Choosing operators to bound the splitting between two spin states: 6 electrons in 5 orbitals of formamidine with its H4–N1–C–N3 dihedral at 150°

Formamidine (CH₄N₂, SMILES NC=N, with its heavy atoms numbered from the left), turned about its N1–C bond so that the dihedral H4–N1–C–N3 is 150° (from 8°). Bond lengths in Å: C–N3 1.26; N1–H4 1.01. We keep 6 electrons in 5 localized RHF/6-31G* orbitals, and freeze the other 18. Filled in the mean field: 1 = σ(N1–H4), 2 = p(N1), 3 = π(C–N3). Empty: 4 = π*(C–N3), 5 = σ*(N1–H4).

Let a_p and b_p remove an up and a down electron from orbital p, and E_pq = a_p†a_q + b_p†b_q. Then H = Σ h_pq E_pq + ½ Σ (pq|rs) (E_pq E_rs − δ_qr E_ps) is defined by these rounded integrals, with h_pq = h_qp and (pq|rs) = (qp|rs) = (rs|pq). Any others are set to zero. That can drop small repulsion integrals, apart from their mean field, which we add to h. With that and the rounding, this H is only a model of the active space. Energies are in millihartree.
h11 = −3081, h22 = −2619, h33 = −1906, h44 = −1730, h55 = −1985, h12 = −36, h13 = 6, h14 = −37, h15 = −343, h23 = −90, h24 = 169, h25 = −17, h34 = −141, h35 = 15
(11|11) = 771, (11|22) = 537, (11|33) = 216, (11|44) = 283, (11|55) = 683, (22|22) = 616, (22|33) = 263, (22|44) = 338, (22|55) = 494, (33|33) = 523, (33|44) = 486, (33|55) = 208, (44|44) = 518, (44|55) = 268, (55|55) = 671
(12|12) = 45, (14|14) = 8, (15|15) = 168, (23|23) = 9, (24|24) = 45, (25|25) = 23, (34|34) = 136, (45|45) = 4
(11|12) = 9, (11|13) = 10, (11|14) = 28, (11|15) = 55, (11|23) = 5, (11|24) = −86, (11|25) = 9, (11|34) = 47, (11|35) = −10, (11|45) = 13, (22|12) = 14, (22|14) = 9, (22|15) = 129, (22|23) = 10, (22|24) = −91, (22|25) = 9, (22|34) = 54, (22|35) = −5, (22|45) = 9, (33|12) = −7, (33|13) = −4, (33|14) = −9, (33|15) = 28, (33|23) = −9, (33|24) = 55, (33|25) = −4, (33|34) = −56, (33|35) = 10, (33|45) = −5, (44|12) = −6, (44|13) = −6, (44|14) = −9, (44|15) = 47, (44|23) = 8, (44|24) = 44, (44|25) = −3, (44|34) = 13, (44|35) = 7, (55|12) = 8, (55|13) = 9, (55|14) = 23, (55|15) = 10, (55|23) = 5, (55|24) = −77, (55|25) = 7, (55|34) = 42, (55|35) = −11, (55|45) = 10
(12|13) = −2, (12|14) = −14, (12|15) = 2, (12|23) = −2, (12|24) = −5, (12|25) = 26, (12|45) = −10, (13|14) = 2, (13|15) = −3, (13|24) = −2, (13|34) = −5, (14|15) = 5, (14|24) = −7, (14|25) = −8, (14|34) = −2, (14|45) = 5, (15|24) = −32, (15|25) = 2, (15|34) = 9, (15|35) = 4, (15|45) = 9, (23|24) = 3, (23|34) = 31, (24|25) = −3, (24|34) = −5, (24|35) = 3, (24|45) = −4, (25|45) = −8, (34|35) = −5, (34|45) = 5

Let E₁ be the lowest energy of this finite-basis H for 6 electrons with total spin 0 (sector 1), and E₂ that for 6 electrons with total spin 1 (sector 2), in the same orbitals. To bound E₂ − E₁ we need both energies from both sides. ⟨H⟩ is linear in the moments γ_pq = ⟨E_pq⟩ and Γ(pq|rs) = ⟨E_pq E_rs⟩ − δ_qr γ_ps, the spin-free one- and two-electron reduced density matrices (RDMs). As H is real, we can take the state to be real, with γ_pq = γ_qp and Γ(pq|rs) = Γ(rs|pq) = Γ(qp|sr). Minimizing ⟨H⟩ over all values of the moments that meet a chosen set of necessary conditions is a semidefinite program, and gives a lower bound (the variational 2-RDM method, or bootstrap).

Our operators are the excitations E_pq, the triplet excitations M_pq = √6 b_p†a_q, the singlet pairs S_pq = b_q a_p + b_p a_q, the triplet pairs T_pq = √6 a_q a_p, the hole pairs S† and T†, and c_p = √2 a_p and c†. The square roots only clear fractions. Averaging a state over all directions of its spin leaves γ and Γ unchanged, so we always do so, for trial states too. Then γ and Γ determine the averages of our operators' products. Normal ordering gives
⟨E_pq†E_rs⟩ = δ_pr γ_qs + Γ(qp|rs)
⟨M_pq†M_rs⟩ = 3δ_pr γ_qs − Γ(qp|rs) − 2Γ(qs|rp)
⟨S_pq†S_rs⟩ = Γ(pr|qs) + Γ(ps|qr)
For holes, add 2δ_pq w_rs + 2δ_rs w_pq − δ_ps w_rq − δ_rq w_ps to each Γ(pq|rs), where w = δ − γ.

The N-representability conditions that we impose are:
- Sum rules, two for the number of electrons and one for the total spin: in sector 1, Σ γ_pp = 6, Σ_r Γ(pq|rr) = 5γ_pq and Σ_r Γ(pr|rq) = −γ_pq, and in sector 2, Σ γ_pp = 6, Σ_r Γ(pq|rr) = 5γ_pq and Σ Γ(pq|qp) = −10.
- Box bounds: 0 ≤ γ_pp ≤ 2, 0 ≤ Γ(pp|qq) ≤ 4, and any other γ is within ±1 and Γ within ±2.
- ⟨A†A⟩ ≥ 0 for each single operator A above.
- The square O†O has ⟨O†O⟩ ≥ 0 for every real combination O of the operators in a chosen basis, so that their moment matrix ⟨A†B⟩ is positive semidefinite. It has a block for each type of operator, and the constant 1 counts as type E. Complete blocks give the P (S, T), Q (S†, T†) and G (E, M) conditions.

This H is small enough to diagonalize, so we do that first. To make a trial state for each sector, we take the main kets of its exact lowest state, and optimize and round their amplitudes. Each trial state, which we don't normalize, gives an upper bound. In its kets, pq creates the singlet pair a_p†b_q† + a_q†b_p†, pp creates a_p†b_p†, and a lone p creates a_p†.
ψ₁ = 500|11 22 33⟩ − 83|11 22 44⟩ − 43|22 33 55⟩ − 16|11 33 44⟩ + 11|11 22 34⟩ − 9|11 23 44⟩ − 7|11 33 55⟩ + 7|22 44 55⟩ + 6|15 24 33⟩ + 5|11 22 45⟩ − 3|12 33 45⟩ − 2|11 24 35⟩ − 2|12 33 44⟩ + 2|13 22 55⟩ − 2|15 22 33⟩ − 2|15 22 34⟩ + 2|15 22 44⟩ − 2|15 33 44⟩ + |11 33 45⟩ − |22 34 55⟩ + |33 44 55⟩
Its energy is U₁ ≈ −9387.098, and its correlation energy, counted from its first ket, is 41. The orbitals hold 1.98, 2.00, 1.94, 0.06 and 0.02 electrons.

ψ₂ = 100|11 22 3 4⟩ − 36|11 33 2 4⟩ − 9|22 55 3 4⟩ − 7|11 22 3 5⟩ + 4|11 33 2 5⟩ + 3|22 33 1 4⟩ + 3|33 55 2 4⟩ − 2|15 22 3 4⟩ − 2|15 33 2 4⟩ − |11 55 3 4⟩ + |15 44 2 3⟩
Its energy is U₂ ≈ −9147.376, and its correlation energy, counted from the determinant of its most occupied natural orbitals, is 16.4. The orbitals hold 1.98, 1.88, 1.12, 0.99 and 0.02 electrons, each rounded separately. We also solve each sector with complete blocks beforehand, and use those bounds and the exact energies to decide when to stop.

Each sector's gap is its U minus its lower bound, a gain is a rise of that bound, and the window on E₂ − E₁ is the sum of the two gaps. We use one basis for both sectors. We start with the operators that come nearest to annihilating ψ₁:
Block E: all but the constant, E11, E22, E33, E41, E42, E43, E51, E52 and E53
Block M: all but M31, M32, M34, M41, M42, M43, M51, M52, M53 and M54
Block S: all but S11, S12, S13, S22, S23 and S33
Block S†: all but S33†, S35†, S44†, S45† and S55†
Block T: all but T12, T13 and T23
Block T†: all but T35† and T45†
Block c: c4, c5
Block c†: c1†, c2†, c3†
The bounds are then −10454 and −10369.

At each step we look for single operators or groups of up to three that would rule out either sector's minimizer, and shortlist them by cheap estimates that use the trial states. We try each candidate by solving both sectors again, and keep the one that narrows the window most per operator. Those that we show or work through are picked afterwards: the winner, the best for each sector alone, and a sample that favours the better ones. We give each with the lowest eigenvalue that its block would have at each sector's minimizer. It can gain only where that is negative. Choices are made before rounding, and ties or very near ties are broken arbitrarily. Gains, losses and computed bounds follow from the rounded gaps, so a very small gain or loss shows as zero. Moments, matrix entries, weights and other diagnostics are each rounded from unrounded values, so they can disagree in the last digits, or show as zero when small. Numbers are computed in floating point unless they are called proved. Proved bounds are rounded outwards, and their differences come from the printed numbers. By the minimizer we mean the optimal moments, taken near their analytic centre if they aren't unique.

The dual solution is a certificate: it writes ⟨H⟩ as the bound plus nonnegative terms, such as weighted squares. A term's slack is its value in ψ, so the slacks add up to the gap and show where the bound, or ψ, falls short. In a tight certificate, an operator's square can therefore have a large weight only if the operator nearly annihilates ψ. A certificate's split into squares isn't unique, so squares that we quote in different places can come from different splits.

Step 1. The gaps are 1067 and 1222. We try 17 candidates, and show 9.
The minimizer in sector 1 has Γ(14|15) = −2 (0.00 in ψ₁; coefficient 10 in ⟨H⟩, counting every term with this moment), Γ(15|15) = −2 (−0.17 in ψ₁; coefficient 168 in ⟨H⟩), γ11 = 2, γ44 = 0, γ45 = 0, γ55 = 0, Γ(14|41) = 0, Γ(14|51) = 0 and Γ(15|51) = 0. For O = E14 + E15 + E51,
⟨O†O⟩ = [γ44 + Γ(14|41)] + [γ55 + Γ(15|51)] + [γ11 + Γ(15|51)] + 2[γ45 + Γ(14|51)] + 2Γ(14|15) + 2Γ(15|15) = 0.00 + 0.00 + 2.00 + 0.00 − 4.00 − 4.00 = −6.00, against 1.7 in ψ₁.
add | eigenvalue in sector 1 | in sector 2 | gain in sector 1 | in sector 2
E41 | −3.8 | −4.1 | 107 | 93
E42 | −4.2 | −4.7 | 283 | 269
E43 | −3.9 | −4.3 | 321 | 279
E51 | −4.2 | −4.2 | 508 | 446
M41 | −11 | −12 | 200 | 147
M42 | −11 | −12 | 179 | 171
S22 | −5.5 | −6.7 | 145 | 144
S33 | −4.3 | −5.4 | 260 | 250
S44† | −7.6 | −9.1 | 163 | 158
We keep E51, which moves an electron from σ(N1–H4) to σ*(N1–H4). The new certificate in sector 1 has E51 in the square of E15 − 0.38 E24 + 0.25 E51 + 0.11 E34 + …, with weight 338, and its cross terms with E51 supply all of the coefficient 168 of Γ(15|15) in ⟨H⟩.

Step 2. The gaps are 559 and 776. We try 15 candidates, and show 6.
Sector 2. Slack in each block or other part of the certificate, leaving out any that rounds to zero: box bounds 558, E 83, M 17, S 7, S† 7, T† 104.
The minimizer in sector 2 has Γ(34|35) = 2 (0.00 in ψ₂; coefficient −10 in ⟨H⟩), Γ(14|34) = 2 (0.00 in ψ₂; coefficient −4 in ⟨H⟩), γ33 = 1.35, γ44 = 1.14, γ55 = 0.47, Γ(14|41) = −1.05, Γ(14|53) = 0.00, Γ(34|43) = −0.60 and Γ(35|53) = −0.41. For O = E43 − 0.8 E14 − 0.8 E35,
⟨O†O⟩ = [γ33 + Γ(34|43)] + 0.64[γ44 + Γ(14|41)] + 0.64[γ55 + Γ(35|53)] − 1.6Γ(14|34) − 1.6Γ(34|35) + 1.28Γ(14|53) = 0.75 + 0.06 + 0.04 − 3.20 − 3.20 + 0.00 = −5.55, against 0.13 in ψ₂.
add | eigenvalue 1 | eigenvalue 2 | gain 1 | gain 2
E43 | −3.3 | −3.7 | 266 | 240
M41 | −7.0 | −8.1 | 77 | 71
M51 | −2.4 | −2.8 | 35 | 35
S12 | −3.9 | −4.2 | 63 | 65
S22 | −5.5 | −6.5 | 137 | 143
S33 | −4.0 | −5.2 | 230 | 258
We keep E43, which moves an electron from π(C–N3) to π*(C–N3). To see why E34 and E43 go together, note that E34|11 22 44⟩ = E43|11 22 33⟩. These kets have amplitudes −83 and 500 in ψ₁, so they cancel in E34 + 0.17 E43. Its square averages to 0.0030 in ψ₁, against 0.056 for E34 alone. The new certificate in sector 1 has E43 in the square of E34 + 0.37 E43 + 0.25 E32 + 0.14 E15 + …, with weight 185, and its cross terms with E43 supply all of the coefficient 136 of Γ(34|34) in ⟨H⟩.

Step 3. The gaps are 292.6 and 536. We try 17 candidates, and show 8.
Sector 1. Slack by part: box bounds 232, single operators 7, E 40, M 6, S 3, S† 4, T† 1.
Sector 1. Terms with most slack, taking at most one from each block: 45(2 + Γ(24|24)) has 87; 23(2 + Γ(25|25)) has 45; 16(2 − Γ(14|25)) has 32.
Sector 1. The off-diagonal moments that lower the minimizer's energy most, relative to ψ₁, are γ24 = −0.27 (0.00 in ψ₁; coefficient 338 in ⟨H⟩), Γ(24|24) = −2 (−0.06 in ψ₁; coefficient 45 in ⟨H⟩), Γ(24|33) = −0.59 (0.00 in ψ₁; coefficient 110 in ⟨H⟩) and Γ(25|25) = −2 (−0.03 in ψ₁; coefficient 23 in ⟨H⟩).
Sector 2. Slack by part: box bounds 236, E 97, M 18, S 9, S† 7, T† 169.
Sector 2. Terms with most slack: the square of T34† − 0.39 T23† + 0.09 T24† − 0.06 T25† + … with weight 99 has 164; 45(2 + Γ(24|24)) has 90.
The minimizer in sector 2 has Γ(14|24) = 2 (0.00 in ψ₂; coefficient −14 in ⟨H⟩), Γ(24|35) = −2 (0.00 in ψ₂; coefficient 6 in ⟨H⟩), γ22 = 1.55, γ44 = 1.00, γ55 = 0.38, Γ(14|41) = −0.94, Γ(14|53) = 0.00, Γ(24|42) = −0.72 and Γ(35|53) = −0.37. For O = E42 − 0.8 E14 + 0.8 E35,
⟨O†O⟩ = [γ22 + Γ(24|42)] + 0.64[γ44 + Γ(14|41)] + 0.64[γ55 + Γ(35|53)] − 1.6Γ(14|24) + 1.6Γ(24|35) − 1.28Γ(14|53) = 0.83 + 0.04 + 0.01 − 3.20 − 3.20 + 0.00 = −5.52, against 0.90 in ψ₂.
add | eigenvalue 1 | eigenvalue 2 | gain 1 | gain 2
E42 | −3.2 | −3.6 | 141.2 | 152
M42 | −9.1 | −10 | 160.9 | 165
M51 | −2.4 | −2.6 | 32.5 | 33
M52 | −6.5 | −6.7 | 87.9 | 82
S22 | −5.2 | −5.7 | 130.4 | 136
S33 | −0.31 | −1.7 | 10.0 | 63
S33† | −0.27 | −1.7 | 9.3 | 92
T12, T23 | −1.1 | −0.67 | 20.1 | 5
We keep M42, which moves an electron from p(N1) to π*(C–N3) and flips its spin. The new certificate in sector 2 has M42 in the square of M24 − 0.81 M23 − 0.53 M15 − 0.47 M42 + …, with weight 16, and its cross terms with M42 supply all of the coefficient 45 of Γ(24|24) in ⟨H⟩.

Step 4. The gaps are 131.7 and 371. We try 17 candidates, and show 8.
Sector 1. Slack by part: box bounds 61, single operators 8, E 41, M 15, S 2, S† 4, T† 1.
Sector 1. Terms with most slack: 23(2 + Γ(25|25)) has 45; the square of E15 − 0.37 E24 + 0.3 E51 + 0.22 E34 + … with weight 253 has 24; 8.0(2 + Γ(14|14)) has 16.
Sector 1. Off the diagonal, the energy is lowered most by γ34 = 0.20 (0.04 in ψ₁; coefficient −282 in ⟨H⟩), Γ(25|25) = −2 (−0.03 in ψ₁; coefficient 23 in ⟨H⟩) and Γ(15|15) = −0.43 (−0.17 in ψ₁; coefficient 168 in ⟨H⟩).
The minimizer in sector 2 has Γ(25|25) = −2 (−0.02 in ψ₂; coefficient 23 in ⟨H⟩), γ22 = 1.62, γ55 = 0.38, Γ(22|22) = 1.25 and Γ(55|55) = 0.06. For O = S22† + 0.7 S55†,
⟨O†O⟩ = [4 − 4γ22 + 2Γ(22|22)] + 0.49[4 − 4γ55 + 2Γ(55|55)] + 2.8Γ(25|25) = 0.02 + 1.27 − 5.60 = −4.31, against 1.9 in ψ₂.
add | eigenvalue 1 | eigenvalue 2 | gain 1 | gain 2
E11 | −0.10 | −0.39 | 3.6 | 20
E41 | −1.4 | −1.7 | 19.2 | 18
M41 | −4.1 | −4.8 | 19.6 | 16
M43 | −0.29 | −0.89 | 5.7 | 4
S33 | −0.29 | −1.5 | 9.2 | 57
S33† | −0.39 | −1.6 | 8.0 | 79
S44† | −2.8 | −3.8 | 20.7 | 25
S55† | −2.7 | −3.1 | 63.1 | 101
We keep S55†, which puts a singlet pair into σ*(N1–H4). The new certificate in sector 2 has S55† in the square of S11† + 0.24 S55† + 0.16 S22† + 0.14 S15† + …, with weight 151, and its cross terms with S55† supply 142 of the coefficient 168 of Γ(15|15) in ⟨H⟩.

Step 5. The gaps are 68.6 and 269.7. We try 19 candidates, and show 6.
The minimizer in sector 2 has Γ(33|34) = 1.31 (0.00 in ψ₂; coefficient −112 in ⟨H⟩), γ33 = 1.35, γ34 = 0.23, γ44 = 1.10, Γ(33|33) = 0.71, Γ(33|44) = 0.98 and Γ(34|43) = −0.52. For O = S33† − S34†,
⟨O†O⟩ = [4 − 4γ33 + 2Γ(33|33)] + [2 − γ33 − γ44 + Γ(33|44) + Γ(34|43)] − 2[2Γ(33|34) − 2γ34] = 0.02 + 0.01 − 4.32 = −4.29, against less than 0.01 in ψ₂.
add | eigenvalue 1 | eigenvalue 2 | gain 1 | gain 2
E41 | −1.3 | −1.6 | 16.5 | 15.9
M51 | −0.17 | −0.10 | 3.7 | 1.3
S11 | −2.4 | −2.4 | 17.2 | 18.0
S12 | −0.10 | −0.26 | 3.3 | 4.6
S33† | −0.25 | −2.2 | 8.6 | 98.3
S44† | −2.7 | −4.0 | 20.9 | 27.4
We keep S33†, which puts a singlet pair into π(C–N3).

Step 6. The gaps are 60.0 and 171.4. We try 18 candidates, and show 8.
Sector 1. Terms with most slack: 8.0(2 + Γ(14|14)) has 16; the square of E34 + 0.55 E15 − 0.47 E24 + 0.36 E43 + … with weight 127 has 12; the square of S33† − 0.39 S34† + 0.23 S22† − 0.13 S24† + … with weight 70 has 7.
Sector 1. Off the diagonal, the energy is lowered most by Γ(34|34) = −0.57 (−0.32 in ψ₁; coefficient 136 in ⟨H⟩), Γ(15|24) = 0.32 (0.06 in ψ₁; coefficient −64 in ⟨H⟩) and Γ(14|14) = −2 (0.00 in ψ₁; coefficient 8 in ⟨H⟩).
The minimizer in sector 2 has Γ(14|14) = −2 (0.00 in ψ₂; coefficient 8 in ⟨H⟩), γ11 = 1.86, γ44 = 0.79, Γ(11|11) = 1.76 and Γ(44|44) = 0.05. For O = S11† + 0.9 S44†,
⟨O†O⟩ = [4 − 4γ11 + 2Γ(11|11)] + 0.81[4 − 4γ44 + 2Γ(44|44)] + 3.6Γ(14|14) = 0.08 + 0.76 − 7.20 = −6.36, against 0.05 in ψ₂.
add | eigenvalue 1 | eigenvalue 2 | gain 1 | gain 2
E22 | −0.00055 | −0.31 | 0.1 | 21.6
E33 | −0.0023 | −0.10 | 0.1 | 4.3
E41 | −1.3 | −1.5 | 17.1 | 16.3
E53 | −0.092 | −0.76 | 2.5 | 5.4
M41 | −3.9 | −4.5 | 17.8 | 14.7
S11 | −2.5 | −2.6 | 17.7 | 16.2
S33 | −0.29 | −0.89 | 8.3 | 50.7
S44† | −2.8 | −3.9 | 37.3 | 96.9
We keep S44†, which puts a singlet pair into π*(C–N3). The new certificate in sector 2 has S44† in the square of S33† + 0.31 S44† + 0.28 S22† − 0.11 S12† + …, with weight 107, and its cross terms with S44† supply all of the coefficient 136 of Γ(34|34) in ⟨H⟩.

Step 7. The gaps are 22.74 and 74.5. We try 27 candidates, and show 7.
Sector 1. Terms with most slack: the square of E15 − 0.66 E24 + 0.22 E51 + 0.13 E14 + … with weight 200 has 6; the square of M15 + 0.74 M33 − 0.72 M24 − 0.66 M35 + … with weight 22 has 4.4.
Sector 1. Off the diagonal, the energy is lowered most by Γ(15|15) = −0.26 (−0.17 in ψ₁; coefficient 168 in ⟨H⟩), Γ(15|24) = 0.24 (0.06 in ψ₁; coefficient −64 in ⟨H⟩) and Γ(11|24) = 0.04 (0.00 in ψ₁; coefficient −172 in ⟨H⟩).
Sector 2. Slack by part: E 32, M 7, S 4, S† 17, T† 15.
Sector 2. Terms with most slack: the square of E24 − 0.85 E55 + 0.51 E44 − 0.31 E23 + … with weight 88 has 20; the square of S11† + 0.26 S15† + 0.22 S55† + 0.17 S22† + … with weight 168 has 12.
Sector 2. Off the diagonal, the energy is lowered most by Γ(11|24) = 0.23 (0.00 in ψ₂; coefficient −172 in ⟨H⟩), Γ(22|24) = 0.15 (0.00 in ψ₂; coefficient −182 in ⟨H⟩), Γ(15|51) = −0.15 (0.00 in ψ₂; coefficient 168 in ⟨H⟩) and Γ(15|15) = −0.32 (−0.18 in ψ₂; coefficient 168 in ⟨H⟩).
The minimizer in sector 2 has Γ(24|35) = −0.97 (0.00 in ψ₂; coefficient 6 in ⟨H⟩). For A = S45, B = S23, C = S22 and D = S33,
⟨A†A⟩ = Γ(44|55) + Γ(45|54) = 0.18
⟨A†B⟩ = Γ(24|35) + Γ(25|34) = −0.58, ⟨B†B⟩ = Γ(22|33) + Γ(23|32) = 1.02
⟨A†C⟩ = 2Γ(24|25) = 0.39, ⟨B†C⟩ = 2Γ(22|23) = 0.48, ⟨C†C⟩ = 2Γ(22|22) = 2.98
⟨A†D⟩ = 2Γ(34|35) = −0.09, ⟨B†D⟩ = 2Γ(23|33) = 0.49, ⟨C†D⟩ = 2Γ(23|23) = 0.01, ⟨D†D⟩ = 2Γ(33|33) = 1.15
So O = A + 0.6B − 0.2C − 0.1D has ⟨O†O⟩ = −0.33, against 0.29 in ψ₂.
add | eigenvalue 1 | eigenvalue 2 | gain 1 | gain 2
E11 | −0.0042 | −0.19 | 0.19 | 7.9
E22 | −0.0036 | −0.29 | 0.17 | 14.6
E53 | −0.094 | −0.57 | 1.85 | 4.3
S22, S23, S33 | −0.091 | −0.30 | 5.44 | 3.7
S33 | −0.066 | −0.023 | 3.40 | 0.6
S35† | −0.015 | −0.10 | 0.96 | 3.4
S45† | −0.19 | −0.51 | 9.86 | 13.0
We keep S45†, which puts a singlet pair into π*(C–N3) and σ*(N1–H4).

Step 8. The gaps are 12.88 and 61.5. We try 23 candidates, and show 8.
Sector 1. Slack by part: E 5.0, M 4.6, S 0.1, S† 2.9, T† 0.3.
Sector 1. Terms with most slack: the square of M45 − 0.58 M21 + 0.27 M25 + 0.21 M33 + … with weight 95 has 3.8; the square of E15 − 0.85 E24 + 0.21 E51 − 0.19 E25 + … with weight 131 has 3.5; the square of S11† + 0.37 S22† − 0.33 S15† − 0.28 S12† + … with weight 151 has 1.5.
The minimizer in sector 2 has Γ(33|44) = 0.64 (1.11 in ψ₂) and Γ(33|55) = 0.47 (0.03 in ψ₂). For A = E44, B = E55, C = E33 and D = E11,
⟨A†A⟩ = γ44 + Γ(44|44) = 0.85
⟨A†B⟩ = Γ(44|55) = 0.41, ⟨B†B⟩ = γ55 + Γ(55|55) = 0.26
⟨A†C⟩ = Γ(33|44) = 0.64, ⟨B†C⟩ = Γ(33|55) = 0.47, ⟨C†C⟩ = γ33 + Γ(33|33) = 1.81
⟨A†D⟩ = Γ(11|44) = 1.60, ⟨B†D⟩ = Γ(11|55) = 0.30, ⟨C†D⟩ = Γ(11|33) = 2.43, ⟨D†D⟩ = γ11 + Γ(11|11) = 3.77
So O = A − B + 0.9C − 0.8D has ⟨O†O⟩ = −1.1, against 0.26 in ψ₂.
add | eigenvalue 1 | eigenvalue 2 | gain 1 | gain 2
E11 | −0.0059 | −0.19 | 0.42 | 6.9
E11, E33 | −0.034 | −0.37 | 4.23 | 44.0
E22 | −0.0057 | −0.29 | 0.41 | 13.2
E42 | −0.045 | −0.20 | 3.19 | 4.4
M32 | −0.014 | −0.10 | 0.31 | 0.2
M34, M43, M52 | −0.067 | −0.031 | 1.42 | 0.7
M51 | −0.024 | −0.0033 | 0.67 | 0.0
S35† | −0.011 | −0.16 | 0.63 | 3.9
We keep E11 and E33. The sum E11 + E55 counts the electrons in σ(N1–H4) and σ*(N1–H4) together, and that number fluctuates much less than its parts: its variance is 0.0068 in ψ₂, against 0.033 for E11 alone. The new certificate in sector 2 has E11 in the square of E44 − 0.97 E11 + 0.94 E33 + 0.92 E24 − 0.77 E55 + …, with weight 66, and its cross terms with E11 supply −118 of the coefficient −172 of Γ(11|24) in ⟨H⟩.

Step 9. The gaps are 8.65 and 17.51. We try 21 candidates, and show 8.
Sector 1. Terms with most slack: the square of E15 − 0.9 E24 + 0.41 E11 − 0.4 E33 + … with weight 157 has 3.2; the square of M45 − 0.69 M21 + 0.24 M33 − 0.23 M12 + … with weight 38 has 1.5; the square of S22† − 0.53 S12† + 0.51 S11† − 0.23 S24† + … with weight 81 has 0.8.
The minimizer in sector 2 has Γ(15|24) = 0.27 (0.02 in ψ₂; coefficient −64 in ⟨H⟩), Γ(15|51) = −0.060 (0.00 in ψ₂; coefficient 168 in ⟨H⟩), γ11 = 1.97, γ22 = 1.83, γ55 = 0.095, Γ(15|15) = −0.24, Γ(15|42) = −0.03 and Γ(24|42) = −0.85. For O = E15 − 0.3 E42 + 0.1 E51,
⟨O†O⟩ = [γ55 + Γ(15|51)] + 0.09[γ22 + Γ(24|42)] + 0.01[γ11 + Γ(15|51)] − 0.6Γ(15|24) + 0.2Γ(15|15) − 0.06Γ(15|42) = 0.035 + 0.088 + 0.019 − 0.162 − 0.048 + 0.002 = −0.066, against 0.073 in ψ₂.
add | eigenvalue 1 | eigenvalue 2 | gain 1 | gain 2
E42 | −0.046 | −0.086 | 5.41 | 5.68
E52 | −0.014 | −0.028 | 0.69 | 0.91
M34 | −0.0065 | −0.00075 | 0.10 | 0.01
M34, M43, M51 | −0.038 | −0.024 | 1.23 | 0.57
M43 | −0.012 | −0.000003 | 0.22 | 0.00
M51 | −0.019 | −0.024 | 0.78 | 0.51
S33 | −0.012 | −0.013 | 0.03 | 0.59
T45† | −0.024 | −0.049 | 0.72 | 0.52
We keep E42, which moves an electron from p(N1) to π*(C–N3).

Step 10. The gaps are 3.24 and 11.83. We try 22 candidates, and show 6.
The minimizer in sector 2 has Γ(11|55) = 0.11 (0.01 in ψ₂). For A = M15, B = M55 and C = M51,
⟨A†A⟩ = 3γ55 − 2Γ(11|55) − Γ(15|51) = 0.075
⟨A†B⟩ = −3Γ(15|55) = −0.066, ⟨B†B⟩ = 3γ55 − 3Γ(55|55) = 0.21
⟨A†C⟩ = −3Γ(15|15) = 0.72, ⟨B†C⟩ = 3γ15 − 3Γ(15|55) = −0.10, ⟨C†C⟩ = 3γ11 − 2Γ(11|55) − Γ(15|51) = 5.72
So O = A + 0.2B − 0.1C has ⟨O†O⟩ = −0.026, against 0.0019 in ψ₂.
add | eigenvalue 1 | eigenvalue 2 | gain 1 | gain 2
1 | −0.00086 | −0.0094 | 0.34 | 3.96
M34, M43, M51 | −0.038 | −0.031 | 0.95 | 1.13
M34, M43, M52 | −0.025 | −0.00050 | 0.26 | 0.02
M51 | −0.014 | −0.030 | 0.73 | 1.12
S33 | −0.0042 | −0.010 | 0.01 | 0.46
S35† | −0.0046 | −0.039 | 0.22 | 1.88
We keep the constant.

Step 11. The gaps are 2.903 and 7.87. We try 21 candidates, and show 9.
The minimizer in sector 1 has Γ(11|55) = 0.007 (0.002 in ψ₁). For A = M15, B = M51 and C = M42,
⟨A†A⟩ = 3γ55 − 2Γ(11|55) − Γ(15|51) = 0.0437
⟨A†B⟩ = −3Γ(15|15) = 0.524, ⟨B†B⟩ = 3γ11 − 2Γ(11|55) − Γ(15|51) = 5.94
⟨A†C⟩ = −2Γ(14|25) − Γ(15|24) = −0.09, ⟨B†C⟩ = −2Γ(12|45) − Γ(15|42) = −0.01, ⟨C†C⟩ = 3γ22 − 2Γ(22|44) − Γ(24|42) = 5.81
So O = A − 0.09B + 0.02C has ⟨O†O⟩ = −0.0037, against 0.0014 in ψ₁.
add | eigenvalue 1 | eigenvalue 2 | gain 1 | gain 2
E53 | −0.0037 | −0.00066 | 0.302 | 0.07
M34 | −0.0019 | −0.000024 | 0.037 | 0.00
M34, M43, M51 | −0.043 | −0.016 | 0.776 | 0.45
M34, M51 | −0.015 | −0.016 | 0.622 | 0.44
M41 | −0.0021 | −0.00094 | 0.044 | 0.03
M51 | −0.010 | −0.014 | 0.538 | 0.41
M52 | −0.00027 | −0.0010 | 0.008 | 0.01
S35† | −0.0044 | −0.0076 | 0.190 | 0.35
T45† | −0.0028 | −0.0012 | 0.054 | 0.03
We keep M51, which moves an electron from σ(N1–H4) to σ*(N1–H4) and flips its spin. Note that M15|22 33 55⟩ = −M51|11 22 33⟩. These kets have amplitudes −43 and 500 in ψ₁, so they cancel in M15 − 0.086 M51. Its square averages to 0.00034 in ψ₁, against 0.044 for M15 alone. The new certificate in sector 1 has M51 in the square of M15 − 0.16 M22 + 0.16 M25 − 0.09 M51 + …, with weight 116, and its cross terms with M51 supply 62 of the coefficient 168 of Γ(15|15) in ⟨H⟩.

Step 12. The gaps are 2.365 and 7.46. We try 23 candidates, and show 10.
Sector 2. Slack by part: E 4.0, M 0.3, S 0.1, S† 3.1.
The minimizer in sector 2 has Γ(25|52) = −0.0491 (−0.022 in ψ₂; coefficient 23 in ⟨H⟩), γ22 = 1.87, γ55 = 0.0496 and Γ(25|25) = −0.076. For O = E25 + 0.04 E52,
⟨O†O⟩ = [γ55 + Γ(25|52)] + 0.0016[γ22 + Γ(25|52)] + 0.08Γ(25|25) = 0.0005 + 0.0029 − 0.0061 = −0.0027, against 0.0030 in ψ₂.
add | eigenvalue 1 | eigenvalue 2 | gain 1 | gain 2
E52 | −0.0024 | −0.0033 | 0.204 | 0.30
E53 | −0.0040 | −0.00082 | 0.336 | 0.09
M32 | −0.0037 | −0.000067 | 0.068 | 0.00
M34 | −0.0074 | −0.0016 | 0.084 | 0.03
M34, M52, M53 | −0.011 | −0.0029 | 0.249 | 0.07
M52 | −0.00080 | −0.00018 | 0.034 | 0.00
M54 | −0.0010 | −0.00020 | 0.024 | 0.01
S11, S22, S33 | −0.026 | −0.022 | 0.241 | 0.24
S11, S33 | −0.017 | −0.017 | 0.058 | 0.16
T35† | −0.0022 | −0.000054 | 0.066 | 0.00
We keep E52, which moves an electron from p(N1) to σ*(N1–H4).

Step 13. The gaps are 2.161 and 7.16. We try 21 candidates, and show 6.
Sector 1. Terms with most slack: the square of E55 − 0.92 E44 + 0.91 E11 − 0.88 E33 + … with weight 95 has 0.5; the square of S12† − 0.78 S22† − 0.7 S11† − 0.28 S23† + … with weight 51 has 0.27; the square of M22 + 0.9 M33 − 0.61 M55 − 0.51 M21 + … with weight 11 has 0.14.
Sector 2. Terms with most slack: the square of E45 + 0.57 E15 + 0.43 E35 + 0.33 + … with weight 97 has 1.3; the square of S14† + 0.67 S13† − 0.59 S12† + 0.27 S11† + … with weight 67 has 1.2.
The minimizer in sector 1 has γ55 = 0.0191 (0.0165 in ψ₁) and Γ(13|45) = −0.015 (−0.002 in ψ₁; coefficient 0 in ⟨H⟩). For A = S25†, B = S14† and C = S35†,
⟨A†A⟩ = 2 − γ22 − γ55 + Γ(22|55) + Γ(25|52) = 0.0013
⟨A†B⟩ = Γ(12|45) + Γ(15|42) = −0.0015, ⟨B†B⟩ = 2 − γ11 − γ44 + Γ(11|44) + Γ(14|41) = 0.008
⟨A†C⟩ = −γ23 + Γ(23|55) + Γ(25|53) = −0.0081, ⟨B†C⟩ = Γ(13|45) + Γ(15|43) = −0.009, ⟨C†C⟩ = 2 − γ33 − γ55 + Γ(33|55) + Γ(35|53) = 0.047
So O = A + 0.4B + 0.2C has ⟨O†O⟩ = −0.0014, against 0.0037 in ψ₁.
add | eigenvalue 1 | eigenvalue 2 | gain 1 | gain 2
E41 | −0.0023 | −0.00088 | 0.178 | 0.10
E53 | −0.0029 | −0.00093 | 0.277 | 0.10
M54 | −0.00086 | −0.00026 | 0.021 | 0.01
S22 | 0.0002 | −0.00011 | 0.000 | 0.00
S35† | −0.0039 | −0.0045 | 0.105 | 0.19
T35† | −0.0018 | −0.00012 | 0.059 | 0.00
We keep E53, which moves an electron from π(C–N3) to σ*(N1–H4).

Step 14. The gaps are 1.884 and 7.06. We try 21 candidates, and show 9.
The minimizer in sector 2 has Γ(15|15) = −0.223 (−0.18 in ψ₂; coefficient 168 in ⟨H⟩), Γ(11|11) = 1.97 and Γ(55|55) = 0.0202. For O = S55 + 0.1 S11,
⟨O†O⟩ = 2Γ(55|55) + 0.02Γ(11|11) + 0.4Γ(15|15) = 0.0404 + 0.0394 − 0.0892 = −0.0094, against 0.0011 in ψ₂.
add | eigenvalue 1 | eigenvalue 2 | gain 1 | gain 2
E41 | −0.0022 | −0.00084 | 0.169 | 0.10
M34 | −0.0079 | −0.0022 | 0.112 | 0.04
M41 | −0.0046 | −0.00016 | 0.060 | 0.00
M43 | −0.0045 | −0.000016 | 0.078 | 0.00
S11 | −0.0071 | −0.015 | 0.024 | 0.09
S11, S22, S33 | −0.029 | −0.017 | 0.187 | 0.17
S22, S33 | −0.016 | −0.0022 | 0.128 | 0.07
S23 | 0.0010 | −0.000033 | 0.000 | 0.00
S35† | −0.0030 | −0.0041 | 0.069 | 0.18
We keep E41, which moves an electron from σ(N1–H4) to π*(C–N3).

Step 15. The gaps are 1.715 and 6.96. We try 21 candidates, and show 9.
Sector 1. Slack by part: E 1.13, M 0.22, S† 0.28, T† 0.09.
The minimizer in sector 1 has Γ(33|34) = 0.048 (0.043 in ψ₁; coefficient −112 in ⟨H⟩) and Γ(24|33) = 0.023 (0.000 in ψ₁; coefficient 110 in ⟨H⟩). For A = M33, B = M23 and C = M43,
⟨A†A⟩ = 3γ33 − 3Γ(33|33) = 0.0042
⟨A†B⟩ = −3Γ(23|33) = −0.0042, ⟨B†B⟩ = 3γ33 − 2Γ(22|33) − Γ(23|32) = 0.014
⟨A†C⟩ = −3Γ(33|34) = −0.145, ⟨B†C⟩ = −Γ(23|34) − 2Γ(24|33) = −0.034, ⟨C†C⟩ = 3γ33 − 2Γ(33|44) − Γ(34|43) = 5.81
So O = A + 0.3B + 0.03C has ⟨O†O⟩ = −0.0011, against 0.0012 in ψ₁.
add | eigenvalue 1 | eigenvalue 2 | gain 1 | gain 2
M32 | −0.0013 | 0 | 0.016 | 0.00
M43 | −0.0057 | −0.000001 | 0.103 | 0.00
M53 | −0.00019 | −0.00012 | 0.011 | 0.00
S11 | −0.0084 | −0.016 | 0.022 | 0.10
S11, S22, S33 | −0.028 | −0.018 | 0.185 | 0.18
S11, S33 | −0.020 | −0.016 | 0.051 | 0.15
S22 | 0.0004 | −0.00012 | 0.000 | 0.00
S33 | −0.0073 | −0.0022 | 0.023 | 0.07
S35† | −0.0024 | −0.0042 | 0.041 | 0.19
We keep S35†, which puts a singlet pair into π(C–N3) and σ*(N1–H4). The operator S35† + 2.8 S25† puts an electron into the combination of orbitals φ3 + 2.8φ2 (where φ_p is orbital p), which already holds 2.00 electrons. So its square averages to only 0.0059 in ψ₂, against 0.87 for S35† alone. The new certificate in sector 2 has S35† in the square of S14† + 0.98 S13† + 0.5 S33† − 0.41 S34† + 0.36 S25† + 0.15 S35† + …, with weight 49, and its cross terms with S35† supply −6.0 of the coefficient −10 of Γ(33|45) in ⟨H⟩.

With 16 operators added, the gaps are 1.674 and 6.77. We stop here, because little is left to gain in this way. Complete blocks would leave 0.924 and 6.20.

The sum-of-squares certificate for the conditions that we chose, rounded to rational numbers and verified in exact arithmetic, proves E₁ ≥ −9388.772. These are some of its main squares:
weight | operator | slack
511 | E15 − 0.14 E33 − 0.11 E44 + 0.43 + … | 0.10
183 | E34 + 0.17 E43 + 0.15 E23 − 0.07 E33 + … | 0.05
114 | S33† − 0.31 S34† + 0.16 S44† + 0.12 S22† + … | 0.02
102 | E55 + 0.91 E11 − 0.86 E44 − 0.83 E33 + … | 0.47
The sum E33 + E44 counts the electrons in π(C–N3) and π*(C–N3) together, and that number fluctuates much less than its parts: its variance is 0.0060 in ψ₁, against 0.11 for E33 alone.

The sum-of-squares certificate for the conditions that we chose, rounded to rational numbers and verified in exact arithmetic, proves E₂ ≥ −9154.15. These are some of its main squares:
weight | operator | slack
418 | E15 − 0.2 E55 − 0.18 E33 + 0.71 + … | 0.8
178 | E34 − 0.39 E24 − 0.37 E33 + 0.83 + … | 0.1
141 | E44 + 0.97 E33 − 0.59 E55 − 0.94 + … | 0.3
35 | M15 − 0.11 M51 − 0.1 M11 + 0.08 M55 + … | 0.2
Since E15 puts an electron into the nearly full σ(N1–H4), it nearly annihilates ψ₂, and its square averages to only 0.019 there.

With the trial states, we have proved −9388.78 ≤ E₁ ≤ −9387.09 and −9154.15 ≤ E₂ ≤ −9147.37, and so 232.94 ≤ E₂ − E₁ ≤ 241.41. In particular, sector 1 is the lower. This holds for this rounded H, and is not a bound for the real molecule. Our earlier diagonalization gave E₂ − E₁ ≈ 239.02.